Critical couplings of the tail 1/r⁴ with interior 2 − r, from Birman–Schwinger traces

In the continuum in three dimensions, H = −∇² − g v(r) (ħ = 1, mass ½), with v(r) = 2 − r for r < 1 and v(r) = 1/r⁴ beyond. Bound states with ℓ = 0 appear at couplings g₁ < g₂ < …. Bound the first two from the sums Tₙ = Σⱼ gⱼ⁻ⁿ, then repeat for ℓ = 1 and for ℓ = 2.

Bounds are rounded outwards (lower ones down, upper ones up). Percentages come from the printed numbers.

At zero energy and r < 1 the radial function is f, with f″ + 2f′/r = −g v f and f(0) = 1, and for r > 1 the decaying radial function is h/r, with h″ = −g v h and h(∞) = 1. They match when the Jost function D(g) = f h + (f′h − f h′), at r = 1, vanishes. In f = Σ(−g)ⁿfₙ and h = Σ(−g)ⁿhₙ, each order multiplies by v and then turns r^p into r^(p+2)/((p + 2)(p + 3)) inside, and r^(−p) into r^(2−p)/((p − 2)(p − 1)) outside. With D = Σ(−g)ⁿdₙ:

f₁ = r²/3 − r³/12 and h₁ = 1/(6r²), so at r = 1, f₁ = 1/4, f₁′ = 5/12, h₁′ = −1/3
d₁ = 2/3 + 1/2 = 7/6 ≈ 1.166667
f₂ = r⁴/30 − r⁵/60 + r⁶/504 and h₂ = 1/(120r⁴), so at r = 1, f₂ = 47/2520, f₂′ = 13/210, h₂′ = −1/30
d₂ = 29/360 + 7/36 + 1/24 = 19/60 ≈ 0.3166667
f₃ = r⁶/630 − r⁷/840 + 13r⁸/45360 − r⁹/45360 and h₃ = 1/(5040r⁶), so at r = 1, f₃ = 1/1512, f₃′ = 149/45360, h₃′ = −1/840
d₃ = 179/45360 + 11/560 + 1/72 + 1/720 = 1763/45360 ≈ 0.03886684
d₄ = 163453/59875200, d₅ ≈ 0.0001243506

Decimals are shown rounded, and later steps use unrounded values. D is the determinant Π(1 − g/gⱼ) of a positive kernel, so T₁ = d₁, T₂ = d₁T₁ − 2d₂, and so on by Newton's identities:

T₂ = 49/36 − 19/30 = 131/180 ≈ 0.72777778
T₃ = 917/1080 − 133/360 + 1763/15120 = 601/1008 ≈ 0.59623016
T₄ = 601/864 − 2489/10800 + 1763/38880 − 163453/14968800 = 7477873/14968800 ≈ 0.49956396
T₅ ≈ 0.41974170

Positivity means Tₙ^(−1/n) < g₁ < Tₙ₋₁/Tₙ. By Bonferroni's inequalities, the first zero of D cut off at order n is a lower bound for odd n and an upper one for even n. A validated node count gives 1.1896258 < g₁ < 1.1896259, and brackets give each printed bound's relative error, from the middle of that interval.

n | Tₙ^(−1/n) | Tₙ₋₁/Tₙ | zero at order n
1 | 0.85 (29%) | none | 0.85 (29%)
2 | 1.172 (1.5%) | 1.61 (35%) | 1.36 (14%)
3 | 1.1881 (0.13%) | 1.221 (2.6%) | 1.1806 (0.76%)
4 | 1.18946 (0.014%) | 1.1936 (0.33%) | 1.19014 (0.043%)
5 | 1.189607 (0.0016%) | 1.19017 (0.046%) | 1.189606 (0.0017%)

Four traces also define a 2×2 Ritz problem, (T₁ − gT₂)(T₃ − gT₄) = (T₂ − gT₃)², or g² − 18.42580g + 20.53438 = 0. Its roots G₁ ≈ 1.19148 and G₂ ≈ 17.234 give g₁ ≤ 1.1915, 2.1 times closer than T₃/T₄, and g₂ ≤ 17.24. Taking G₂⁻⁴ ≈ 0.0000113 out of T₄ raises that trace's bound from 1.189466 to g₁ ≥ 1.189473, which removes 4.4% of its error. Taking G₁⁻² ≈ 0.70441 out of T₂ gives g₂ ≥ 6.54, which is 17% below the node count's g₂ ≈ 7.9092.

For ℓ = 1, the divisors are (p + 2)(p + 5) and (p − 2)(p + 1), and D = f h + (f′h − f h′)/3:
f₁ = r²/5 − r³/18 and h₁ = 1/(10r²), so at r = 1, f₁ = 13/90, f₁′ = 7/30, h₁′ = −1/5
d₁ = 2/9 + 1/6 = 7/18 ≈ 0.3888889
f₂ = r⁴/70 − 7r⁵/900 + r⁶/972 and h₂ = 1/(280r⁴), so at r = 1, f₂ = 641/85050, f₂′ = 277/11340, h₂′ = −1/70
d₂ = 127/8100 + 43/1350 + 1/120 = 181/3240 ≈ 0.05586420
f₃ = r⁶/1890 − 47r⁷/110250 + 239r⁸/2138400 − r⁹/104976 and h₃ = 1/(15120r⁶), so at r = 1, f₃ ≈ 0.000205036, f₃′ = 112139/112266000, h₃′ = −1/2520
d₃ = 138367/257191200 + 2113/1020600 + 1/675 + 1/5040 = 1102897/257191200 ≈ 0.004288238
d₄ ≈ 0.0002067924
T₂ = 49/324 − 181/1620 = 16/405 ≈ 0.03950617
T₃ = 56/3645 − 1267/58320 + 1102897/85730400 = 557527/85730400 ≈ 0.006503259
T₄ ≈ 0.0025290452 − 0.0022069806 + 0.0016676480 − 0.0008271697 ≈ 0.001162543
Then g² − 53.69140g + 266.3669 = 0, so 5.415 ≤ g₁ ≤ 5.531 and, from T₂, 12.1 ≤ g₂ ≤ 48.2.

For ℓ = 2, the divisors are (p + 2)(p + 7) and (p − 2)(p + 3), and D = f h + (f′h − f h′)/5:
f₁ = r²/7 − r³/24 and h₁ = 1/(14r²), so at r = 1, f₁ = 17/168, f₁′ = 9/56, h₁′ = −1/7
d₁ = 2/15 + 1/10 = 7/30 ≈ 0.2333333
f₂ = r⁴/126 − 19r⁵/4200 + r⁶/1584 and h₂ = 1/(504r⁴), so at r = 1, f₂ = 1121/277200, f₂′ = 179/13860, h₂′ = −1/126
d₂ = 167/25200 + 73/5880 + 1/280 = 3989/176400 ≈ 0.02261338
f₃ = r⁶/4158 − 107r⁷/529200 + 401r⁸/7207200 − r⁹/199584 and h₃ = 1/(33264r⁶), so at r = 1, f₃ = 20191/227026800, f₃′ = 1321/3088800, h₃′ = −1/5544
d₃ = 30469/174636000 + 3809/6468000 + 1/2352 + 1/15120 = 27389/21829500 ≈ 0.001254678
d₄ ≈ 0.00004583483
T₂ = 49/900 − 3989/88200 = 271/29400 ≈ 0.009217687
T₃ = 271/126000 − 3989/756000 + 27389/7276500 = 4129/6468000 ≈ 0.0006383735
T₄ ≈ 0.00014895382 − 0.00020844305 + 0.00029275827 − 0.00018333931 ≈ 0.00004992973
Then g² − 109.3777g + 1213.829 = 0, so 11.89 ≤ g₁ ≤ 12.54 and, from T₃, 19.7 ≤ g₂ ≤ 96.9.

In these two cases node counts give g₁ ≈ 5.4325 and 12.014, and g₂ ≈ 16.660 and 27.944, so g₂/g₁ goes from 6.65 to 3.07 and 2.33. Bargmann's 1/T₁ now falls short of g₁ by 53% and 64%, and T₂^(−1/2) by 7.4% and 13%. These intervals don't order the second ℓ = 0 level and the first ℓ = 2 level, which the node count puts at g ≈ 7.9092 and 12.014.